Density-matrix conditions for a seven-site cluster with 14 bonds in the attractive Hubbard model

The seven sites have one orbital each, and the 14 bonds are 1–2–…–7, 1–7, 2–6, 2–7, 3–5, 3–6, 3–7, 4–6 and 5–7. The Hamiltonian is H = −t Σ hᵢⱼ + U Σ nᵢ↑nᵢ↓, where hᵢⱼ = Σσ (c†ᵢσ cⱼσ + h.c.) hops along a bond. Here t = 1 and U = −2, so energies are in units of t.

We bound E₀, the lowest energy of this finite lattice model with four electrons and any spin, by minimizing ⟨H⟩ under conditions that every two-electron density matrix obeys. The dual solutions are verified in interval arithmetic.

Bounds are rounded outwards (lower ones down, upper ones up). Gaps, gains and their percentages come from the printed numbers.

The one-electron levels are −4.258, −1.323, 0.378, 0.579, 1, 1.625 and 2, so four free electrons close a shell below a gap of 1.701. The best determinant found gives E₀ ≤ −12.3455 and a Lanczos vector of spin 0 over 441 determinants gives E₀ ≤ −12.5951, a correlation energy of 0.2496.

Averaged over spin rotations and the symmetry (3↔6), the one- and two-electron density matrices have 437 distinct entries, which fix ⟨H⟩ and are tied by ⟨Σnᵢ⟩ = 4 and ⟨c†c(Σnᵢ − 4)⟩ = 0. Condition D asks for ⟨A†A⟩ ≥ 0 for every combination A of products cc, which gives blocks of 28 singlet and 21 triplet pairs. Alone, it lets all 6 electron pairs take the ground state of two electrons with the one-body terms divided by 3. That energy is at least −3.4267 for a singlet and −1.8604 for a triplet, so E₀ ≥ 6×(−3.4267) = −20.5602. This puts 3.61 electrons in one orbital.

Q does the same for c†c†, and G for c†c less a constant, with 49 charge and 49 spin operators. T1 and T2 ask for ⟨A†A + AA†⟩ ≥ 0 with A made of ccc or of c†cc, in which three-electron terms cancel; T2 has 343 spin-½ and 147 spin-3/2 operators. Symmetry splits the blocks further.

conditions | largest block | seconds | E₀ ≥ | gap/correlation energy
DQ | 22 | 0.1 | −15.984 | 1358%
DG | 37 | 0.2 | −12.6169 | 8.7%
DQG | 37 | 0.3 | −12.6131 | 7.2%
DQG + T1 | 76 | 0.6 | −12.6113 | 6.5%
DQG + T2 terms within a bond | 63 | 0.3 | −12.6128 | 7.1%
DQG + T2 terms on any two sites | 99 | 0.6 | −12.6100 | 6.0%
DQG + T1 + T2 | 234 | 5.0 | −12.5960 | 0.36%

The optima found violate the missing conditions by these lowest eigenvalues, for A with a unit vector of coefficients over distinct products of spin orbitals.

optimum | Q (singlet, triplet) | G (charge, spin) | T1 (spin ½, 3/2) | T2 (spin ½, 3/2)
D | −0.86, −0.86 | −0.37, −3.6 | −0.92, −0.92 | −3.6, −3.6
DQ | imposed | −0.75, −1.5 | −0.23, −0.23 | −1.5, −1.5
DG | −0.0090, ≥ 0 | imposed | −0.0097, ≥ 0 | −0.013, −0.0029
DQG | imposed | imposed | −0.0014, ≥ 0 | −0.0043, −0.0023
DQG + T1 | imposed | imposed | imposed | −0.0028, −0.0018

A most violated T2 operator at the DQG optimum has 1%, 33% and 66% of its weight on one, two and three sites. Of the 0.0171 that T1 and T2 gain together, T1 alone brings 11% and T2 within bonds 2%. Taking one block out of DQG lowers its unrounded bound by 3.139 for G's spin block, 0.007 for G's charge block, 0.006 for D's singlets, 0.004 for Q's singlets and 0.003 for D's triplets, and by under 0.001 for Q's triplets. Some of the uncertified optimal moments compare with the symmetry-averaged trial state's as follows.

moment | DQ | DQG | all five | trial state
⟨n₁⟩ | 0.450 | 0.784 | 0.787 | 0.787
⟨n₂⟩ | 0.516 | 0.659 | 0.660 | 0.660
⟨n₃⟩ | 0.675 | 0.443 | 0.442 | 0.442
⟨n₄⟩ | 0.519 | 0.625 | 0.624 | 0.624
⟨n₅⟩ | 0.573 | 0.513 | 0.514 | 0.513
⟨n₁↑n₁↓⟩ | 0.650 | 0.225 | 0.225 | 0.225
⟨n₂↑n₂↓⟩ | 0.696 | 0.158 | 0.157 | 0.157
⟨n₃↑n₃↓⟩ | 0.902 | 0.070 | 0.066 | 0.066
⟨n₄↑n₄↓⟩ | 0.718 | 0.147 | 0.144 | 0.144
⟨n₅↑n₅↓⟩ | 0.772 | 0.098 | 0.096 | 0.096
⟨h₁₂⟩ | 0.174 | 1.259 | 1.264 | 1.265
⟨h₁₇⟩ | 0.201 | 0.965 | 0.969 | 0.970
⟨h₂₃⟩ | 0.423 | 0.403 | 0.401 | 0.401
⟨h₂₇⟩ | 0.322 | 1.092 | 1.095 | 1.095
⟨h₃₄⟩ | 0.344 | 0.798 | 0.801 | 0.802
⟨S₁·S₂⟩ | −0.008 | −0.114 | −0.116 | −0.116
⟨S₁·S₇⟩ | −0.010 | −0.075 | −0.076 | −0.076
⟨S₂·S₃⟩ | −0.036 | −0.015 | −0.015 | −0.015
⟨S₂·S₇⟩ | −0.020 | −0.093 | −0.094 | −0.094
natural occupation 1 | 1.535 | 1.981 | 1.982 | 1.982
natural occupation 2 | 0.465 | 1.913 | 1.919 | 1.920
natural occupation 3 | 0.465 | 0.051 | 0.049 | 0.049
natural occupation 4 | 0.465 | 0.027 | 0.026 | 0.026

As U varies, the first three rungs give these lower bounds.

U | best determinant | trial spin | E₀ ≤ | DQ | DG | DQG | last gap/correlation energy
−4 | −13.848 | 0 | −14.583 | −26.908 | −14.677 | −14.667 | 11%
1 | −10.5749 | 0 | −10.6292 | −10.712 | −10.6344 | −10.6332 | 7.4%
2 | −9.989 | 0 | −10.193 | −10.432 | −10.215 | −10.210 | 8.3%
4 | −8.837 | 0 | −9.540 | −10.110 | −9.620 | −9.605 | 9.2%
8 | −7.311 | 0 | −8.753 | −9.831 | −8.984 | −8.956 | 14%
16 | −5.770 | 0 | −8.031 | −9.644 | −8.482 | −8.453 | 19%